Temple and Schur bounds for Cu₄ as a cubane

All 4 sites are Cu²⁺ (s = 1/2). H = Σ J Sᵢ·Sⱼ over 6 bonds (model values, cm⁻¹):
J = 30 on 1–4, 2–4
J = 20 on 1–2
J = −20 on 1–3, 2–3
J = −18 on 3–4
Bound E(S), the lowest energy of total spin S, and find the ground state's spin.

Bounds are rounded outwards (lower ones down, upper ones up), and the squared elements w and the terms of Schur's sum are rounded up. Errors and differences come from the printed numbers.

With S(…) summing spins, H is H₀ = 20 S₁·S₂ + 30 S(1,2)·S₄ − 20 S(1,2,4)·S₃ plus V = 2 S₃·S₄. If S(1,2) and S(1,2,4) have spins a and b, H₀ has Kambe's levels ε = −5 a(a+1) + 25 b(b+1) − 10 S(S+1) − 18.75. Also 2 S₃·S₄ ≥ −2×(1/2)×(1/2 + 1) = −1.5.

By Weyl, a sector's nth level is at least its nth ε − 1.5; ρ is this bound for n = 2. Its first Kambe state has ⟨H⟩ = η ≥ E, where each bond of V adds J × projection factors × the dot product of the groups it joins. V's squared elements w to other states follow from 6j symbols, and only nonzero ones are listed. Temple gives E ≥ η − Σw/(ρ − η) if η < ρ. The Schur complement gives E ≥ L if L < ρ and Σ w/(ε − 1.5 − L) ≤ η − L.

S = 1, 3 multiplets: (a, b) = (1, 1/2) at ε = −30, (0, 1/2) at −20, (1, 3/2) at 45.
  η = −30 + 2×(−1/3)×(1/4) = −181/6, between −30.166667 and −30.166666, and ρ = −21.5.
  To (1, 3/2) at 45: w = 2²×2/9 < 0.88889
  Temple: E ≥ −30.166667 − 0.88889/8.666666 ≥ −30.2693.
  Schur: L = −30.17874 works, as 0.88889/73.67874 ≤ 0.012065 ≤ 0.012073.

S = 0, 2 multiplets: (a, b) = (1, 1/2) at ε = −10, (0, 1/2) at 0.
  η = −10 + 2×(−1/3)×(−3/4) = −9.5, and ρ = −1.5.
  Every w vanishes, so E = η.

Diagonalization certifies −30.17863 ≤ E(1) ≤ −30.17862. Errors from that upper end, relative to η − E ≈ −30.166666 + 30.17862 = 0.011954, with Schur and Ritz keeping the lowest Kambe states exactly:
  Weyl: ≥ −31.5 (11054%)
  Temple: ≥ −30.2693 (759%)
  1 to 2 states: ≥ −30.17874 (1.0%), ≤ −30.166666 (100%)

For other spins Weyl gives E(2) ≥ 3.5 from (1, 3/2). So S = 1 is lowest, by between −9.5 + 30.17862 = 20.67862 and −9.5 + 30.17863 = 20.67863 cm⁻¹.